An expectation value from energy bounds for a linear rotor in an axial field

(a) A linear rotor has H = L² + V with V = −cos θ, in units of its rotational constant. E₀ is its lowest energy with L_z = 1. Enclose ⟨cos θ⟩₀, the average in the eigenstate of energy E₀.
(b) As in (a), with V = −10 cos θ.

Bounds are rounded outwards (lower ones down, upper ones up). Gaps and percentages come from the rounded numbers as printed.

(a) Writing ψ = f(θ) sin θ e^(iϕ) turns H into −∇² + V on f, where ∇²f = f″ + 3f′ cot θ, with weight sin³θ, and V gains the constant 2. With c = cos θ ∈ [−1, 1] and the constant 2 included, V = 2 − c.

If H + λO ≥ e, then E₀ + λ⟨O⟩₀ ≥ e. With an upper bound on E₀, each sign of λ bounds ⟨O⟩₀ from one side. Here O = c. Take f = 1 + c/4 + c²/20, so that f′ = (−c/10 − 1/4) sin θ. Averaging over the normalized measure, ⟨cⁿ⁺²⟩/⟨cⁿ⟩ = (n + 1)/(n + 5) and odd moments vanish, so ⟨c²⟩ = 1/5 and ⟨c⁴⟩ = 3/35. Then
  norm = ⟨c⁴/400 + c³/40 + 13c²/80 + c/2 + 1⟩ = 3/14000 + 13/400 + 1 = 7229/7000
  kinetic = ⟨−c⁴/100 − c³/20 − 21c²/400 + c/20 + 1/16⟩ = −3/3500 − 21/2000 + 1/16 = 179/3500
  potential = ⟨−c⁵/400 − c⁴/50 − 9c³/80 − 7c²/40 + 2⟩ = −3/1750 − 7/200 + 2 = 13743/7000
and E₀ ≤ (179/3500 + 13743/7000)/(7229/7000) = 14101/7229 < 1.9507. That decimal is used below.

For real W(θ), integrating ‖f′ + Wf‖² by parts gives H = A†A + U, with A = d/dθ + W and U = V + div W − W², where div W = W′ + 3W cot θ. As A†A ≥ 0, H ≥ inf U, and a number lies under U if the difference can be written with no negative term.

With λ = 1/2, V becomes 2 − c/2. For W = (1/8 − c/300) sin θ,
  div W = −c²/60 + c/2 + 1/300 and W² = −c⁴/90000 + c³/1200 − 5621c²/360000 − c/1200 + 1/64
  U = c⁴/90000 − c³/1200 − 379c²/360000 + c/1200 + 9541/4800
  U − 149/75 = (c + 1)(1 − c)[(c + 1)(19/22500 − c/90000) + 71/360000] ≥ 0
so H + (1/2)O ≥ 149/75 > 1.986. Hence ⟨O⟩₀ ≥ (149/75 − 1.9507)/(1/2) = 1079/15000 > 0.071.

With λ = −1/2, V becomes 2 − 3c/2. For W = (3/8) sin θ,
  div W = 3c/2 and W² = 9/64 − 9c²/64
  U = 9c²/64 + 119/64
  U − 119/64 = 9c²/64 ≥ 0
so H − (1/2)O ≥ 119/64 > 1.859. Hence ⟨O⟩₀ ≤ (119/64 − 1.9507)/(−1/2) = 3653/20000 < 0.183.

So 0.071 ≤ ⟨cos θ⟩₀ ≤ 0.183, a gap of 25% of the observable's standard deviation (0.442). Numerically (uncertified) ⟨cos θ⟩₀ ≈ 0.0987. On the same scale the lower bound misses it by 6.3%, and the upper by 19%.

(b) With c = cos θ ∈ [−1, 1] and the constant 2 included, V = 2 − 10c.

Take f = 1 + 5c/2 + 2c², so that f′ = (−4c − 5/2) sin θ. Averaging over the normalized measure, ⟨cⁿ⁺²⟩/⟨cⁿ⟩ = (n + 1)/(n + 5) and odd moments vanish, so ⟨c²⟩ = 1/5 and ⟨c⁴⟩ = 3/35. Then
  norm = ⟨4c⁴ + 10c³ + 41c²/4 + 5c + 1⟩ = 12/35 + 41/20 + 1 = 95/28
  kinetic = ⟨−16c⁴ − 20c³ + 39c²/4 + 20c + 25/4⟩ = −48/35 + 39/20 + 25/4 = 239/35
  potential = ⟨−40c⁵ − 92c⁴ − 165c³/2 − 59c²/2 + 2⟩ = −276/35 − 59/10 + 2 = −165/14
and E₀ ≤ (239/35 − 165/14)/(95/28) = −694/475 < −1.461. That decimal is used below.

With λ = 2, V becomes 2 − 8c. For W = (13/8 − c/4) sin θ,
  div W = −5c²/4 + 13c/2 + 1/4 and W² = −c⁴/16 + 13c³/16 − 165c²/64 − 13c/16 + 169/64
  U = c⁴/16 − 13c³/16 + 85c²/64 − 11c/16 − 25/64
  U + 63/125 = (c − 2/5)²[(1 − c)(7/10 − c/16) + 231/30400] + (1/1900)(c + 11/20)² ≥ 0
so H + 2O ≥ −63/125 = −0.504. Hence ⟨O⟩₀ ≥ (−63/125 + 1.461)/2 = 957/2000 > 0.478.

With λ = −2, V becomes 2 − 12c. For W = (11/5 − 3c/8) sin θ,
  div W = −15c²/8 + 44c/5 + 3/8 and W² = −9c⁴/64 + 33c³/20 − 7519c²/1600 − 33c/20 + 121/25
  U = 9c⁴/64 − 33c³/20 + 4519c²/1600 − 31c/20 − 493/200
  U + 137/50 = (c − 2/5)²[(1 − c)(447/320 − 9c/64) + 5071/78400] + (8649/78400)(c − 284/465)² ≥ 0
so H − 2O ≥ −137/50 = −2.74. Hence ⟨O⟩₀ ≤ (−137/50 + 1.461)/(−2) = 1279/2000 < 0.640.

So 0.478 ≤ ⟨cos θ⟩₀ ≤ 0.640, a gap of 57% of the observable's standard deviation (0.283). Numerically (uncertified) ⟨cos θ⟩₀ ≈ 0.5563. On the same scale the lower bound misses it by 28%, and the upper by 30%.